Delsarte–Yudin bounds for 47 particles on the sphere S²² with the Coulomb repulsion 1/r

N = 47 classical particles lie on the unit sphere in ℝ²³, and r is the chord between two. The energy E sums 1/r over all 1081 pairs, and E₀ is its minimum.

Bounds are rounded outwards (lower ones down, upper ones up). Gaps come from the printed bounds, and shares of the gap are rounded so that they add up.

With t = x·y = 1 − r²/2, a pair has f(t) = 1/(2 − 2t)^(1/2). The zonal polynomials of S²² are P₁ = t, P₂ = (23t² − 1)/22, P₃ = (25t³ − 3t)/22, P₄ = (225t⁴ − 50t² + 1)/176, … By the addition theorem, each structure factor S_k = 1 + (2/47) Σ_pairs P_k(t) is a sum of squares. For h = Σ c_k P_k,
E = 1104.5 c₀ − 23.5 h(1) + Σ_pairs (f − h) + 23.5 Σ_(k≥1) c_k S_k,
so E₀ ≥ 1104.5 c₀ − 23.5 h(1) if h ≤ f and c₁, c₂, … ≥ 0.

Where should h touch f? The uniform moments are ⟨t^j⟩ = 0, 1/23, 0, 3/575, … If S₁ to S_m vanished, a particle's 46 partners would have Σ t^j = 47⟨t^j⟩ − 1 = −1, 24/23, −1, −434/575, … up to j = m. Rule m, the Gauss or Radau quadrature for these sums, puts w partners at each root t of a polynomial. As f's derivatives are nonnegative, its Hermite interpolant there is an h ≤ f. Each has c_k ≥ 0, and proves E₀ ≥ 23.5 Σ w f. The last column is the rule's own 1 + Σ w P_(m+1)(t), which no real configuration can make negative. All entries are calculated from the unrounded t and w.
m | polynomial | t (w) | f(t) | lower bound | S_(m+1)
1 | 46t + 1 | −0.022 (46) | 0.6995 | 756.20 | −1.1
2 | (t + 1)(1035t − 1) | −1 (1.04), 0.001 (44.96) | 0.5000, 0.7074 | 759.665 | −0.049
3 | 529t² + 506t − 1 | −0.958 (1.14), 0.002 (44.86) | 0.5053, 0.7078 | 759.732 | 2.2
At m = 4, the rule has a root outside (−1, 1). Rule 3 has S₅ = 0.12, S₆ = 1.8, S₇ = 0.23, S₈ = 1.7, S₉ = 0.33, and nothing negative up to k = 16, so by duality those degrees add nothing.

For an explicit h of degree 3, round the nodes to −0.95, −0.95, 0, 0 (doubled where h is tangent). Calculated unrounded and shown to 6 decimals, f's divided differences are
order 0: 0.50637, 0.50637, 0.707107, 0.707107
order 1: 0.129838, 0.211302, 0.353553
order 2: 0.085751, 0.149738
order 3: 0.067354
h = 0.50637 + 0.129838(t + 0.95) + 0.085751(t + 0.95)² + 0.067354(t + 0.95)²t
= 0.707107 + 0.353553t + 0.213725t² + 0.067354t³
= 0.716399 + 0.361636 P₁ + 0.204432 P₂ + 0.059272 P₃.
Here f − h = (t + 0.95)²t² f⁽⁴⁾(ξ)/24 ≥ 0, h(1) = 1.341739 and E₀ ≥ 759.73.

The best of 1000 numerical descents has, numerically, 3 kinds of site (23 + 23 + 1). Its pairs lie at t = −0.999 (×23), −0.172 (×23), −0.028 (×253), −0.014 (×253), 0.022 (×506), 0.129 (×23), where f = 0.5001, 0.6530, 0.6974, 0.7021, 0.7151, 0.7576 (at the unrounded t). Its verified energy gives 759.732 ≤ E₀ ≤ 759.842. Random positions average 778.15, so the correlation energy (the amount that the upper bound saves) is 18.31. Relative to the correlation energy, the gap is 20% at degree 1, 0.97% at 2 and 0.60% at 3.

Of the remaining gap of 0.110, Σ (f − h) supplies 69.5% (all shares are uncertified, and from unrounded values). Here the trial's pairs are assigned to the relaxed optimum's nearest shell in t:
r | partners, relaxed | partners, trial | share of gap
1.413 | 44.9 | 45.02 | 68.5%
1.979 | 1.14 | 0.98 | 1.0%
The S_k supply 30.5%. Forbidding P_k at degree 3 adds the last column to the relative gap. A 0 means zero within the solvers' tolerance.
k | c_k | relaxed S_k | trial S_k | share of gap | loss
1 | 0.362 | 0 | 2.7×10⁻⁷ | under 0.1% | 632%
2 | 0.204 | 0 | 1.1×10⁻⁵ | under 0.1% | 19%
3 | 0.0590 | 0 | 0.024 | 30.5% | 0.37%

No slack term can exceed the gap, so a ground state has every r ≥ 0.88 (by interval bounds on the last f − h; the trial's least is 1.320) and S₁ ≤ 0.110/(23.5c₁) ≤ 0.013, or |Σx| ≤ 0.79.